Testing a 2-RDM bound against second-order perturbation theory: one C–C σ bond and two C–H σ bonds of thiirane with its C1–C2 bond stretched to 1.70 Å

Thiirane (C₂H₄S, SMILES C1CS1, with its heavy atoms numbered from the left), with its C1–C2 bond stretched from 1.48 to 1.70 Å. Bond lengths in Å: C2–H6, C2–H7 1.08. We keep 6 electrons in 6 localized RHF/6-31G orbitals, and freeze the other 26. Filled in the mean field: 1 = σ(C2–H6), 2 = σ(C2–H7), 3 = σ(C1–C2). Empty: 4 = σ*(C1–C2), 5 = σ*(C2–H6), 6 = σ*(C2–H7).

H = Σ h_pq E_pq + ½ Σ (pq|rs)(E_pq E_rs − δ_qr E_ps), where E_pq = a_p†a_q + b_p†b_q, and a and b annihilate up and down electrons. Our bounds are for this finite model, defined by these rounded integrals, with h_pq = h_qp, (pq|rs) = (qp|rs) = (rs|pq) and all others zero. Repulsion integrals under 15 were replaced by their mean field. All energies are in millihartree.
h11 = −2964, h22 = −2964, h33 = −2689, h44 = −2140, h55 = −2040, h66 = −2040, h12 = −110, h13 = −107, h14 = 26, h15 = −341, h16 = −58, h23 = −107, h24 = 26, h25 = −58, h26 = −341, h34 = 414, h35 = −6, h36 = −6, h45 = −41, h46 = −41
(11|11) = 699, (11|22) = 405, (11|33) = 385, (11|44) = 402, (11|55) = 644, (11|66) = 410, (22|22) = 699, (22|33) = 385, (22|44) = 402, (22|55) = 410, (22|66) = 644, (33|33) = 581, (33|44) = 554, (33|55) = 379, (33|66) = 379, (44|44) = 569, (44|55) = 396, (44|66) = 396, (55|55) = 645, (55|66) = 410, (66|66) = 645
(12|12) = 16, (13|13) = 19, (14|14) = 24, (15|15) = 157, (16|16) = 21, (23|23) = 19, (24|24) = 24, (25|25) = 21, (26|26) = 157, (34|34) = 154, (35|35) = 15, (36|36) = 15, (45|45) = 20, (46|46) = 20, (56|56) = 20
(11|24) = 18, (11|25) = 29, (11|26) = 98, (11|34) = −113, (11|35) = 21, (11|36) = −18, (11|46) = 31, (22|14) = 18, (22|15) = 98, (22|16) = 29, (22|34) = −113, (22|35) = −18, (22|36) = 21, (22|45) = 31, (33|13) = 24, (33|14) = −31, (33|15) = 80, (33|23) = 24, (33|24) = −31, (33|26) = 80, (33|56) = −24, (44|13) = 16, (44|14) = −23, (44|15) = 91, (44|23) = 16, (44|24) = −23, (44|26) = 91, (44|56) = −22, (55|15) = −17, (55|25) = 22, (55|26) = 100, (55|34) = −112, (55|35) = 16, (55|46) = 23, (66|15) = 100, (66|16) = 22, (66|26) = −17, (66|34) = −112, (66|36) = 16, (66|45) = 23
(12|16) = 15, (12|25) = 15, (13|14) = −20, (13|45) = −15, (14|45) = 18, (15|26) = 40, (15|34) = −42, (16|56) = 17, (23|24) = −20, (23|46) = −15, (24|46) = 18, (25|56) = 17, (26|34) = −42, (35|45) = −16, (36|46) = −16

To see why a bound on the energy E of the lowest singlet is loose, we weaken the correlation. Let F = Σ ε_p n_p, where ε is the diagonal of the Fock matrix, and replace H by F + λ(H − F). Does the bound get the energy right to second order in λ, and which conditions make it do so? The variational 2-RDM (two-electron reduced density matrix) lower bound, or bootstrap, is a semidefinite program. Its unknowns are the one- and two-body moments (expectation values), and it minimizes ⟨H⟩ under conditions that the true state meets. The moments that it finds, the minimizer, need not be those of any state. They can be taken real, and averaged over spin rotations. We start with the sum rules ⟨N⟩ = 6, ⟨E_pq N⟩ = 6⟨E_pq⟩ and ⟨S²⟩ = 0, and with ⟨O†O⟩ ≥ 0 for every O that removes two electrons (the P condition), adds two (Q) or moves one (G). At each step we try further conditions, shortlist them by their results, and from that list keep the cheapest that gains at least three quarters as much as the best, as λ → 0 when we aim at weak coupling and otherwise at λ = 1. But if we aim at weak coupling and some get the second order right, we keep the cheapest of those.

For orbital 1, say, α1 = a1†a1, β1 = b1†b1, α1′ = 1 − α1, n1 = E11, m1 = 2 − n1, and d1 projects on double occupation. A configuration lists the number of electrons in each orbital. The upper bound comes from a trial state, here the lowest singlet eigenvector, at −10718.360. Its main configurations, with their weights rounded down, are 222000 96.6%, 220200 1.4%, 022020 0.70%, 202002 0.70%, 121110 0.13%, 211101 0.13%. Numbers are computed in floating point unless they are called proved. Proved bounds are rounded outwards. Unproved energies and gains can be off by 1 in their last digit, as we round them so that they add up. Working uses the printed numbers, an expectation value given without working uses the unrounded moments, and a 0 may be a small number rounded.

The ε_p = h_pp + Σ_i [2(pp|ii) − (pi|pi)], summed over filled i, are −720, −720, −606, 374, 633 and 633. The mean-field determinant has ⟨H⟩ = −10663.
Second-order perturbation theory lowers the energy by λ² times the sum over excitations of a squared matrix element divided by the rise in F. That is 154²/1960 ≈ 12.10 for 33→44, 157²/2706 ≈ 9.11 for 11→55, 157²/2706 ≈ 9.11 for 22→66, 4·42²/2333 ≈ 3.02 for 13→45, 4·42²/2333 ≈ 3.02 for 23→46, 4·40²/2706 ≈ 2.37 for 12→56, 24²/2188 ≈ 0.26 for 11→44, 24²/2188 ≈ 0.26 for 22→44 and 0.52 for the rest, which add up to 39.77.

At λ = 1, ½ and ¼, the lowest singlet's energy less the determinant's, divided by λ², is −55.360, −45.988 and −42.605. The gaps that P, Q and G leave, divided by λ², are 3.103, 1.597 and 1.201. Their limit as λ → 0 comes from another semidefinite program, for the first- and second-order changes in the moments, and is 0.953. It isn't zero, so P, Q and G get even the second-order energy wrong.

Step 1. We aim at weak coupling, and look at λ = ¼, with the lowest eigenvector there as the trial state. We show a few of the moments, rounded, in units of 10⁻⁶. We mostly pick ones that differ a lot from the trial state's, or that a test below depends on.
moment | meaning | trial state | minimizer
d4 | σ*(C1–C2) doubly occupied | 479 | 508
n4 | electrons in σ*(C1–C2) | 1127 | 1142
m2m3 | holes in σ(C2–H7) times holes in σ(C1–C2) | 85 | 281
n4n5 | electrons in σ*(C1–C2) times electrons in σ*(C2–H6) | 85 | 288
n4n6 | electrons in σ*(C1–C2) times electrons in σ*(C2–H7) | 85 | 288
E32² | a pair from σ(C2–H7) to σ(C1–C2) | 171 | 341
E41² | a pair from σ(C2–H6) to σ*(C1–C2) | −5514 | −8955
Against the trial state, the minimizer changes the terms of H that move no electrons by +0.080. Among the others, it saves most on moving a pair from σ(C2–H6) to σ*(C1–C2) (−0.021), then a pair from σ(C2–H7) to σ*(C1–C2) (−0.021), then a pair from σ(C2–H6) to σ*(C2–H7) (−0.020).
With K = n4 + n5 + n6 electrons excited, ⟨K(K − 1)⟩/⟨K⟩ would be 1 for double excitations alone. It is 1.00 in the trial state and 1.50 in the minimizer, whose excitations come in larger bunches.

To leading order, a double excitation's probability is the square of its amplitude, the moment that moves two electrons from given filled to given empty spin orbitals. So the sum of those squares, divided by half the number of excited electrons, should be at most 1 to that order. It is 0.999 in the trial state and 1.039 in the minimizer, which gets more amplitude than it pays for in excited electrons.

To find the numbered tests, we scan thousands of simple inequalities at the minimizer, and pick a few that it breaks, favouring short ones with a large estimated gain.

(1) X = β3′ + α4 − β4 takes integer values, so X(X − 1) ≥ 0.
⟨½X(X − 1)⟩ = ⟨β4 + β3′α4 − β3′β4 − α4β4⟩ = 571 + 502 − 570 − 508 = −5, which is impossible. The trial state gives 0.

Erdahl's T2 condition is ⟨O†O + OO†⟩ ≥ 0 for any sum O of products of a creator followed by two annihilators. The three-body terms cancel.
(2) This tests the amplitude for moving a pair from σ(C2–H7) to σ(C1–C2) with the T2 operators u = b3†a2a6, v = b2†a2a4 and w = b2†a3a6, writing (u,v) for ⟨u†v + vu†⟩.
(u,u) = ⟨α2β3′α6 + α2′β3α6′⟩ = ⟨α2′ − α2′β3′ − α2′α6 + β3′α6⟩ = 339 − 75 − 338 + 72 = −2, which is already impossible
(v,v) = ⟨α2β2′α4 + α2′β2α4′⟩ = ⟨α2′ − α2′β2′ − α2′α4 + β2′α4⟩ = 339 − 286 − 69 + 78 = 62
(w,w) = ⟨β2′α3α6 + β2α3′α6′⟩ = ⟨α3′ − β2′α3′ + β2′α6 − α3′α6⟩ = 571 − 75 + 283 − 66 = 713
(u,v) = ⟨−a6†b2†b3a4⟩ = −27
(u,w) = ⟨−a3†b3†b2a2⟩ = −171
(v,w) = ⟨a3†a6†a4a2⟩ = 216
For O = 5u − 3v + 2w, (O,O) = 25(−2) + 9(62) + 4(713) − 30(−27) + 20(−171) − 12(216) = −1842, which is impossible. The trial state gives 397.

T1 is like T2, but for products of three annihilators. T2′ extends T2 by letting each of its two squares add its own single annihilators, on any of the same orbitals, to O. Three sets in braces give the orbitals for each of O's three factors. Doublet or quartet limits O to that spin. We can ask that a few orbitals have a positive reduced density matrix, with only the electron numbers and spins that the other orbitals can complete. Its higher moments are new unknowns, shared with any other condition on those orbitals.
A condition's cost is its number of Lagrange multipliers: one for an equation or inequality, and r(r + 1)/2 for each spin block with r rows, which makes 2034 for P, Q and G.
Several candidates are chosen in advance, with each factor on all the filled or all the empty orbitals. They include two blocks of T2′ that we already expect, together, to get the second order right. To search for good orbitals for another condition, we estimate the gains of many choices at the λ that we look at, solve with up to three of the most promising, and list the best at that λ. Other candidates may just take the orbitals of a numbered test. In all we solve with 20 conditions, and list 13.
condition | cost | gap/λ² at 1 | at ½ | at ¼ | as λ → 0
density matrix of {3,4} | 15 | 3.081 | 1.577 | 1.179 | 0.922
density matrix of {1,2,6} | 105 | 2.710 | 1.243 | 0.852 | 0.613
T2 on {2,3}†{2,3}{4,6} | 172 | 2.932 | 1.466 | 1.085 | 0.858
T1 on {5,6}{1,2,3}{1,2,3} | 192 | 2.400 | 0.779 | 0.409 | 0.249
T2′ on {4,6}†{2,3}{4,6} | 336 | 2.929 | 1.373 | 0.969 | 0.732
T2′ on {1,3,4,5}†{4}{1,3} | 336 | 2.945 | 1.383 | 0.971 | 0.724
T1 on {1,2,3}{4,5,6}{4,5,6} | 423 | 1.885 | 0.555 | 0.274 | 0.150
T2 on {1,2,3}†{4,5,6}{4,5,6} | 423 | 3.103 | 1.597 | 1.201 | 0.953
T2′ on {1,2,3}†{4,5,6}{4,5,6} | 825 | 2.641 | 0.882 | 0.394 | 0.076
T2′ on {4,5,6}†{1,2,3}{1,2,3} | 825 | 2.820 | 0.977 | 0.433 | 0.058
T2′ on {1,2,3}†{4,5,6}{4,5,6} plus T2′ on {4,5,6}†{1,2,3}{1,2,3} | 1650 | 2.623 | 0.858 | 0.358 | 0.000
T2 on {1,2,3}†{1,2,3}{4,5,6} | 1863 | 1.708 | 0.548 | 0.321 | 0.202
doublet T1 | 2485 | 0.736 | 0.215 | 0.091 | 0.033
The cheapest that gets the second order right, to these digits, is T2′ on {1,2,3}†{4,5,6}{4,5,6} plus T2′ on {4,5,6}†{1,2,3}{1,2,3}. We keep T2′ on {1,2,3}†{4,5,6}{4,5,6} plus T2′ on {4,5,6}†{1,2,3}{1,2,3}.

Step 2. We aim at full strength, and look at λ = 1. The unit is now 10⁻⁴.
moment | meaning | trial state | minimizer
m1m2 | holes in σ(C2–H6) times holes in σ(C2–H7) | 14 | 128
m2m3 | holes in σ(C2–H7) times holes in σ(C1–C2) | 21 | 132
n4n5 | electrons in σ*(C1–C2) times electrons in σ*(C2–H6) | 20 | 137
E51² | a pair from σ(C2–H6) to σ*(C2–H6) | −1693 | −1790
E62² | a pair from σ(C2–H7) to σ*(C2–H7) | −1693 | −1790
Against the trial state, the minimizer changes the terms of H that move no electrons by +4.79. Among the others, it saves most on moving a pair from σ(C2–H6) to σ*(C2–H6) (−1.53), then a pair from σ(C2–H7) to σ*(C2–H7) (−1.53), then a pair from σ(C1–C2) to σ*(C1–C2) (−0.50).
⟨K(K − 1)⟩/⟨K⟩ is 1.96, against 1.05 in the trial state.

(3) This tests the amplitude for moving an electron from σ(C2–H6) to σ*(C1–C2) with the T2 operators u = b2†a1a5, v = b2†a3a4 and w = b2†a1a3.
(u,u) = ⟨α1β2′α5 + α1′β2α5′⟩ = ⟨α1′ − α1′β2′ − α1′α5 + β2′α5⟩ = 99 − 33 − 96 + 32 = 2
(v,v) = ⟨β2′α3α4 + β2α3′α4′⟩ = ⟨α3′ − β2′α3′ + β2′α4 − α3′α4⟩ = 171 − 32 + 35 − 170 = 4
(w,w) = ⟨α1β2′α3 + α1′β2α3′⟩ = ⟨β2′ − α1′β2′ + α1′α3′ − β2′α3′⟩ = 99 − 33 + 33 − 32 = 67
(u,v) = ⟨a1†a5†a4a3⟩ = 1
(u,w) = ⟨−a5†a3α1′ + a5†a3β2′⟩ = −2 + (−24) = −26
(v,w) = ⟨−a4†a1β2′ + a4†a1α3′⟩ = −25 + (−3) = −28
For O = 2u + 2v + w, (O,O) = 4(2) + 4(4) + 67 + 8(1) + 4(−26) + 4(−28) = −117, which is impossible. The trial state gives 96.

Braces limit O to some orbitals.
We solve with 11 conditions, and list 5.
condition | cost | gap/λ² at 1 | at ½ | at ¼ | as λ → 0
(3) with any coefficients | 6 | 2.449 | 0.806 | 0.339 | 0.000
density matrix of {1,2,6} | 105 | 2.332 | 0.746 | 0.308 | 0.000
T2 on {2,4}†{3,5}{1,2,4} | 378 | 2.307 | 0.760 | 0.320 | 0.000
T1 on {1,2,3}{4,5,6}{4,5,6} | 423 | 1.766 | 0.494 | 0.193 | 0.000
T2 on {1,2,6} | 423 | 2.545 | 0.834 | 0.350 | 0.000
We keep T1 on {1,2,3}{4,5,6}{4,5,6}.

Step 3. We aim at full strength, and look at λ = 1. The unit is now 10⁻⁵.
moment | meaning | trial state | minimizer
m3n6 | holes in σ(C1–C2) times electrons in σ*(C2–H7) | 221 | 949
n4n5 | electrons in σ*(C1–C2) times electrons in σ*(C2–H6) | 203 | 959
n4n6 | electrons in σ*(C1–C2) times electrons in σ*(C2–H7) | 203 | 959
E43² | a pair from σ(C1–C2) to σ*(C1–C2) | −24186 | −24947
E53n6 | an electron from σ(C1–C2) to σ*(C2–H6), times electrons in σ*(C2–H7) | −37 | −683
Against the trial state, the minimizer changes the terms of H that move no electrons by +3.65. Among the others, it saves most on moving a pair from σ(C1–C2) to σ*(C1–C2) (−1.17), then a pair from σ(C2–H6) to σ*(C2–H6) (−0.78), then a pair from σ(C2–H7) to σ*(C2–H7) (−0.78).
⟨K(K − 1)⟩/⟨K⟩ is 1.61, against 1.05 in the trial state.

(4) This tests the amplitude for moving an electron from σ(C1–C2) to σ*(C2–H6) with the T1 operators u = a1a5b6, v = a3a4b6 and w = a1a3b6.
(u,u) = ⟨α1α5β6 + α1′α5′β6′⟩ = ⟨α1′ − α1′α5 − α1′β6 + α5β6⟩ = 936 − 904 − 181 + 168 = 19
(v,v) = ⟨α3α4β6 + α3′α4′β6′⟩ = ⟨α3′ − α3′α4 − α3′β6 + α4β6⟩ = 1761 − 1751 − 241 + 250 = 19
(w,w) = ⟨α1α3β6 + α1′α3′β6′⟩ = ⟨β6 + α1′α3′ − α1′β6 − α3′β6⟩ = 914 + 229 − 181 − 241 = 721
(u,v) = ⟨a1†a5†a4a3⟩ = 5
(u,w) = ⟨−a5†a3α1′ + a5†a3β6⟩ = −18 + (−184) = −202
(v,w) = ⟨a4†a1α3′ − a4†a1β6⟩ = −19 − 182 = −201
For O = 2u + 2v + w, (O,O) = 4(19) + 4(19) + 721 + 8(5) + 4(−202) + 4(−201) = −699, which is impossible. The trial state gives 843. Mixing in 699/1542 ≈ 45% of the trial state would repair it, so alone it can close at most that much of the gap.

We solve with 12 conditions, and list 6.
condition | cost | gap/λ² at 1 | at ½ | at ¼ | as λ → 0
(4) alone | 1 | 1.692 | 0.479 | 0.190 | 0.000
quartet T2 on {1,2,3,4} | 300 | 1.472 | 0.406 | 0.162 | 0.000
T1 on {1,2,3}{1,2,3}{4,5,6} | 423 | 1.580 | 0.377 | 0.132 | 0.000
T1 on {1,2,3,4,6} | 875 | 1.229 | 0.343 | 0.134 | 0.000
T2′ on {1,2,3,4}†{1,4}{2,3} | 956 | 1.522 | 0.425 | 0.169 | 0.000
T2 on {4,5,6}†{1,2,3}{4,5,6} | 1863 | 1.498 | 0.402 | 0.165 | 0.000
We keep T1 on {1,2,3,4,6}.

Step 4. We aim at full strength, and look at λ = 1. The unit is now 10⁻⁴.
moment | meaning | trial state | minimizer
m1m2 | holes in σ(C2–H6) times holes in σ(C2–H7) | 14 | 61
m1n4 | holes in σ(C2–H6) times electrons in σ*(C1–C2) | 27 | 88
m1n5 | holes in σ(C2–H6) times electrons in σ*(C2–H6) | 314 | 335
n4n5 | electrons in σ*(C1–C2) times electrons in σ*(C2–H6) | 20 | 78
E62² | a pair from σ(C2–H7) to σ*(C2–H7) | −1693 | −1737
Against the trial state, the minimizer changes the terms of H that move no electrons by +2.64. Among the others, it saves most on moving a pair from σ(C2–H7) to σ*(C2–H7) (−0.69), then a pair from σ(C2–H6) to σ*(C2–H6) (−0.52), then a pair from σ(C1–C2) to σ*(C1–C2) (−0.45).
⟨K(K − 1)⟩/⟨K⟩ is 1.40, against 1.05 in the trial state.

(5) This tests the amplitude for moving a pair from σ(C2–H6) to σ(C1–C2) with the T1 operators u = a1b1a5, v = a2b2a5 and w = a3b3a5.
(u,u) = ⟨α1β1α5 + α1′β1′α5′⟩ = ⟨α5 + α1′β1′ − α1′α5 − β1′α5⟩ = 90 + 78 − 89 − 78 = 1
(v,v) = ⟨α2β2α5 + α2′β2′α5′⟩ = ⟨α5 + α2′β2′ − α2′α5 − β2′α5⟩ = 90 + 79 − 14 − 14 = 141
(w,w) = ⟨α3β3α5 + α3′β3′α5′⟩ = ⟨α5 + α3′β3′ − α3′α5 − β3′α5⟩ = 90 + 154 − 18 − 20 = 206
(u,v) = ⟨a2†b2†b1a1⟩ = 17
(u,w) = ⟨a3†b3†b1a1⟩ = 24
(v,w) = ⟨a3†b3†b2a2⟩ = 21
For O = 10u − v − w, (O,O) = 100(1) + 141 + 206 − 20(17) − 20(24) + 2(21) = −331, which is impossible. The trial state gives 42.

(6) This tests the amplitude for moving an electron from σ(C1–C2) to σ*(C2–H6) with the T2 operators u = b2†a1a5, v = b1†a2a5 and w = b2†a1a3.
(u,u) = ⟨α1β2′α5 + α1′β2α5′⟩ = ⟨α1′ − α1′β2′ − α1′α5 + β2′α5⟩ = 92 − 16 − 89 + 14 = 1
(v,v) = ⟨β1′α2α5 + β1α2′α5′⟩ = ⟨α2′ − β1′α2′ + β1′α5 − α2′α5⟩ = 93 − 16 + 78 − 14 = 141
(w,w) = ⟨α1β2′α3 + α1′β2α3′⟩ = ⟨β2′ − α1′β2′ + α1′α3′ − β2′α3′⟩ = 93 − 16 + 18 − 13 = 82
(u,v) = ⟨−a2†b2†b1a1⟩ = −17
(u,w) = ⟨−a5†a3α1′ + a5†a3β2′⟩ = −1 + (−19) = −20
(v,w) = 0
For O = 6u + v + w, (O,O) = 36(1) + 141 + 82 + 12(−17) + 12(−20) + 2(0) = −185, which is impossible. The trial state gives 156.

We solve with 11 conditions, and list 6.
condition | cost | gap/λ² at 1 | at ½ | at ¼ | as λ → 0
(5) alone | 1 | 1.150 | 0.305 | 0.118 | 0.000
T1 on {1,2,3}{1,2,3}{4,5,6} | 423 | 1.105 | 0.289 | 0.108 | 0.000
density matrix of {1,2,3,5} | 860 | 0.773 | 0.198 | 0.075 | 0.000
T1 on {1,2,3,4,5} | 875 | 0.899 | 0.241 | 0.094 | 0.000
doublet T2 on {1,2,4,5,6}†{1,5}{2,3,5} | 1540 | 1.018 | 0.285 | 0.113 | 0.000
T2 on {1,2,3}†{1,2,3}{4,5,6} | 1863 | 1.058 | 0.303 | 0.124 | 0.000
We keep the density matrix of {1,2,3,5}.

At λ = 1 the gap is now 0.773, and the error in the second-order energy has gone from 0.953 to 0.000. Leaving out each addition in turn would lose 0.103, 0.092, 0.605 and 0.456 at λ = 1. For comparison, P, Q and G would leave 0.733 with all of T1 at a cost of 2695, or 0.049 with all of T2′ at a cost of 30201.

For the conditions that we kept, the Lagrange multipliers write H as a constant plus terms with nonnegative expectation values (a sum-of-squares certificate, too long to print). Rounding them and the trial state, checking in exact arithmetic and rounding the result outwards proves −10719.134 ≤ E ≤ −10718.360.
Evaluating the certificate in the trial state shows where the remaining gap is, rounded so as to add up: 0.042 in P, 0.027 in Q, 0.262 in G, 0.032 in T2′ on {1,2,3}†{4,5,6}{4,5,6} plus T2′ on {4,5,6}†{1,2,3}{1,2,3}, 0.031 in T1 on {1,2,3}{4,5,6}{4,5,6}, 0.309 in T1 on {1,2,3,4,6} and 0.070 in the density matrix of {1,2,3,5}.